A donor and its image at an impenetrable interface

Let r₁ and r₂ be the distances from z = −1 and z = 1 on the axis. An electron is kept to z > 0, with ψ = 0 on the boundary and H = −½∇² − 0.5/r₁ − 1/r₂ (its own image is neglected), in effective atomic units. Enclose E, the lowest level with L_z = 0, in the 3D continuum.

Bounds are rounded outwards (lower ones down, upper ones up), as are the least and greatest ratios before they are added. Gaps come from the printed numbers.

Removing the wall and merging the charges gives E ≥ −9/8. Dropping the image and moving the wall up to the nucleus instead gives E ≤ −1/8.

With ξ, η = (r₁ ± r₂)/2 and ψ = f(ξ)g(η), 2r₁r₂(H − ε)ψ/ψ = α(ξ) + β(η), where
  αf = (1 − ξ²)f″ − 2ξf′ − (2εξ² + 3ξ)f,
  βg = (η² − 1)g″ + 2ηg′ + (2εη² − η)g.
For positive f and g that vanish at the wall, min α + min β ≥ 0 proves E ≥ ε, and max α + max β ≤ 0 proves E ≤ ε, since (H − ε)ψ/ψ then has one sign (Barta). Write ε = −p²/2. Put t = (ξ − 1)/(ξ + 1) in f and η = 1 − t in g, with derivatives in t from now on. The form f = e^(−pξ)(ξ + 1)^σ u(t), with σ = 1.5/p − 1, keeps α bounded. When a quotient's numerator and denominator are expanded in t^j(1 − t)^(n − j), it is a weighted mean of the ratios of their coefficients.

At p = 0.988:
  61009αu = −(61009t − 122018t² + 61009t³)u″ − (61009 − 299893.568t − 2223t²)u′ − (34535.646704 + 16384t)u,
  u = 16 + t,
  α = (−613579.347264 + 3213.921296t − 14161t²)/[61009(16 + t)],
  with ratios −613579.347264/976144 ≈ −0.6286, −1223944.773232/2013297 ≈ −0.6079, −624526.425968/1037153 ≈ −0.6022.
  βg = −(2t − t²)g″ − (2 − 2t)g′ − (1.976144 − 2.952288t + 0.976144t²)g, and a finite β needs g″(1) = 0,
  g = (1 − t)(95 − 29t + 14t² − t⁴ + t⁵) = 95 − 124t + 43t² − 14t³ − t⁴ + 2t⁵ − t⁶,
  β = (60.26632 − 6.224464t − 40.016048t² + 99.640208t³ − 101.689872t⁴ + 37.071568t⁵ + 3.928432t⁶ − 0.976144t⁷)/(95 − 29t + 14t² − t⁴ + t⁵),
  with ratios 60.26632/95 ≈ 0.6344, 415.639776/636 ≈ 0.6535, 1188.229888/1835 ≈ 0.6475, 1915.514208/2960 ≈ 0.6471, 1881.5424/2884 ≈ 0.6524, 1101.90848/1698 ≈ 0.6489, 356/560 ≈ 0.6357, 52/80 ≈ 0.6500.
Since −0.629 + 0.634 > 0, E ≥ −0.4881.

At p = 0.977:
  954529αu = −(954529t − 1909058t² + 954529t³)u″ − (954529 − 4617415.332t − 67413t²)u′ − (598282.722159 + 273529t)u,
  u = 15 + t,
  α = (−9928769.832385 − 83802.390159t − 206116t²)/[954529(15 + t)],
  with ratios −9928769.832385/14317935 ≈ −0.6934, −19941342.054929/29590399 ≈ −0.6739, −10218688.222544/15272464 ≈ −0.6691.
  βg = −(2t − t²)g″ − (2 − 2t)g′ − (1.954529 − 2.909058t + 0.954529t²)g,
  g = (1 − t)(96 − 29t + 14t² − t⁴ + t⁵) = 96 − 125t + 43t² − 14t³ − t⁴ + 2t⁵ − t⁶,
  β = (62.365216 − 8.049091t − 37.360872t² + 98.408153t³ − 101.408877t⁴ + 37.136413t⁵ + 3.863587t⁶ − 0.954529t⁷)/(96 − 29t + 14t² − t⁴ + t⁵),
  with ratios 62.365216/96 ≈ 0.6496, 428.507421/643 ≈ 0.6664, 1224.014118/1856 ≈ 0.6595, 1973.649988/2995 ≈ 0.6590, 1940.415755/2919 ≈ 0.6648, 1138.683151/1719 ≈ 0.6624, 369/567 ≈ 0.6508, 54/81 ≈ 0.6667.
Since −0.669 + 0.667 < 0, E ≤ −0.4772.

Polynomials fitted to flatten α and β do better, and are checked exactly. Numerical solutions guide the fits and each ε. The ranges are taken at ε ≈ E, and gaps are relative to the free level's binding 1/2 for charge 1.
degree | range of α | range of β | lower | upper | relative gap | seconds
2 | 2.0e-4 | 2.0 | −0.72 | −0.23 | 0.98 | 0.2
3 | 1.4e-5 | 0.20 | −0.501 | −0.458 | 0.086 | 0.1
4 | 1.6e-6 | 0.078 | −0.491 | −0.474 | 0.034 | 0.1
6 | 3.2e-8 | 0.0026 | −0.48333 | −0.48277 | 0.0011 | 0.1
8 | 1.0e-9 | 9.5e-5 | −0.483068 | −0.483046 | 4.4e-5 | 0.1
11 | 1.0e-11 | 6.3e-7 | −0.48305733 | −0.48305718 | 3.0e-7 | 0.2
α and β approach the separation constants −0.6510 and 0.6510 (uncertified).

Varying the nucleus's z:
nucleus's z | lower | upper
0.7 | −0.40782 | −0.40781
0.9 | −0.46019 | −0.46018
1 | −0.48306 | −0.48305
1.4 | −0.54541 | −0.54540